A four-state model of the dipole moment μ_z of KrF⁺, bounded by hand

KrF⁺ has a bond of 1.74 Å, with z pointing from Kr to F. Take the Coulomb Hamiltonian Ĥ of 6 electrons (38 more are frozen) in 9 orbitals: 10σ² 5π⁴ of Hartree–Fock (RHF) in cc-pVTZ, and the span of their 6 most occupied MP2 natural virtuals. A is the dipole moment μ_z, Σqz over all charges q, about the centre of nuclear charge (in D).

Keep only the RHF determinant Φ and the normalized parts 10σ² → 11σ² of ĤΦ, 10σ → 11σ of AΦ and 10σ 5π → 11σ 6π of ĤΦ. In that order, rounding defines a finite model. With rows separated by semicolons, the energy above Φ's, in 0.01 Eh, is
H = [0, 18, 0, 20; 18, 92, 7, 18; 0, 7, 62, 6; 20, 18, 6, 165],
and A = −1.451 + 0.1B, with
B = [0, 0, 55, 0; 0, 37, 55, 0; 55, 55, 19, 44; 0, 0, 44, 12].
Enclose ⟨B⟩ in the lowest eigenvector ψ of H, whose eigenvalue is E₀. Bounds are rounded outwards.

The bounds on s² and 2sΔ, and the second proof's energy U, are rounded up before they are used. Widths and the percentage come from the printed numbers.

Without its first row and column, H has Gershgorin discs that start at 92 − 7 − 18 = 67, 62 − 7 − 6 = 49 and 165 − 18 − 6 = 141. By interlacing, its second eigenvalue is at least β = 49. The discs of B give −135 ≤ B ≤ 173. A trial vector with mean energy U and variance σ² is within an angle of ψ whose sine s obeys s² ≤ σ²/(σ² + (β − U)²). If B has mean b and variance Δ² in it, splitting ψ along and across it gives b − 2sΔ − s²(b + 135) ≤ ⟨B⟩ ≤ b + 2sΔ + s²(173 − b).

Φ itself has U = b = 0, σ² = 18² + 20² = 724 and Δ² = 55² = 3025. So s² ≤ 724/(724 + 49²) ≈ 0.232, 2sΔ ≤ 53.0, and ⟨B⟩ lies in [−85, 94].

First-order perturbation theory gives (1, −18/92, 0/62, −20/165), and 20 times that rounds to v = (20, −4, 0, −2). Then v·v = 420, Hv = (−112, −44, −40, −2) and Bv = (0, −148, 792, −24), so U = −2060/420 ≈ −4.9048, σ² = 16084/420 − U² ≈ 14.239, b = 640/420 ≈ 1.524 and Δ² = 649744/420 − b² ≈ 1545. So s² ≤ 14.239/(14.239 + 53.905²) ≈ 0.00488, 2sΔ ≤ 5.50, and ⟨B⟩ lies in [−5, 8].

Correcting each entry but the first by its residual over H_ii − U gives (20, −4 + 63.6/96.9, 40/66.9, −2 + 11.8/169.9), and 5 times that rounds to v = (100, −17, 3, −10). Then v·v = 10398, Hv = (−506, 77, 7, 62) and Bv = (165, −464, 4182, 12), so U = −52508/10398 ≈ −5.0498173, σ² = 265858/10398 − U² ≈ 0.067532, b = 36814/10398 ≈ 3.540 and Δ² = 17731789/10398 − b² ≈ 1693. So s² ≤ 0.067532/(0.067532 + 54.05²) ≈ 2.32×10⁻⁵, 2sΔ ≤ 0.397, and ⟨B⟩ lies in [3.14, 3.95].

A second proof needs no gap. If H + λB − L is positive, its mean in ψ gives λ⟨B⟩ ≥ L − E₀ ≥ L − U, with U = −5.04981 from the last v. Each L is just under the lowest eigenvalue of H + λB, found numerically, at the best of 12 round λ of each sign. For λ = 0.005 and L = −5.03508 that matrix is [5.03508, 18, 0.275, 20; 18, 97.22008, 7.275, 18; 0.275, 7.275, 67.13008, 6.22; 20, 18, 6.22, 170.09508]. Eliminating from the last row up, exactly but shown rounded, leaves [2.683454, 15.883537, −0.456356; 15.883537, 95.315263, 6.61678; −0.456356, 6.61678, 66.902628], then [2.680341, 15.928671; 15.928671, 94.660853], and finally 2.680341 − 15.928671²/94.660853 ≈ 9×10⁻⁶. All pivots are positive, so ⟨B⟩ ≥ (−5.03508 + 5.04981)/0.005 = 2.946.

For λ = −0.005 and L = −5.06767 that matrix is [5.06767, 18, −0.275, 20; 18, 96.88267, 6.725, 18; −0.275, 6.725, 66.97267, 5.78; 20, 18, 5.78, 170.00767]. Eliminating from the last row up, exactly but shown rounded, leaves [2.714835, 15.882448, −0.954969; 15.882448, 94.976874, 6.113028; −0.954969, 6.113028, 66.776159], then [2.701178, 15.969871; 15.969871, 94.417256], and finally 2.701178 − 15.969871²/94.417256 ≈ 1×10⁻⁵. All pivots are positive, so ⟨B⟩ ≤ (−5.06767 + 5.04981)/(−0.005) = 3.572.

The second proof's interval is 1.3 times narrower than the first proof's best. Together they put ⟨B⟩ in [3.14, 3.572], and this model's ⟨A⟩ in [−1.137, −1.0938] D. Diagonalization (uncertified) gives E₀ = −5.05072, a second eigenvalue of 60.6 against β = 49, and ⟨B⟩ = 3.259, of whose size the width is 13%. With all ¹A₁ states of these orbitals, ⟨A⟩ would be −1.23; the bounds cover neither the truncation nor the rounding.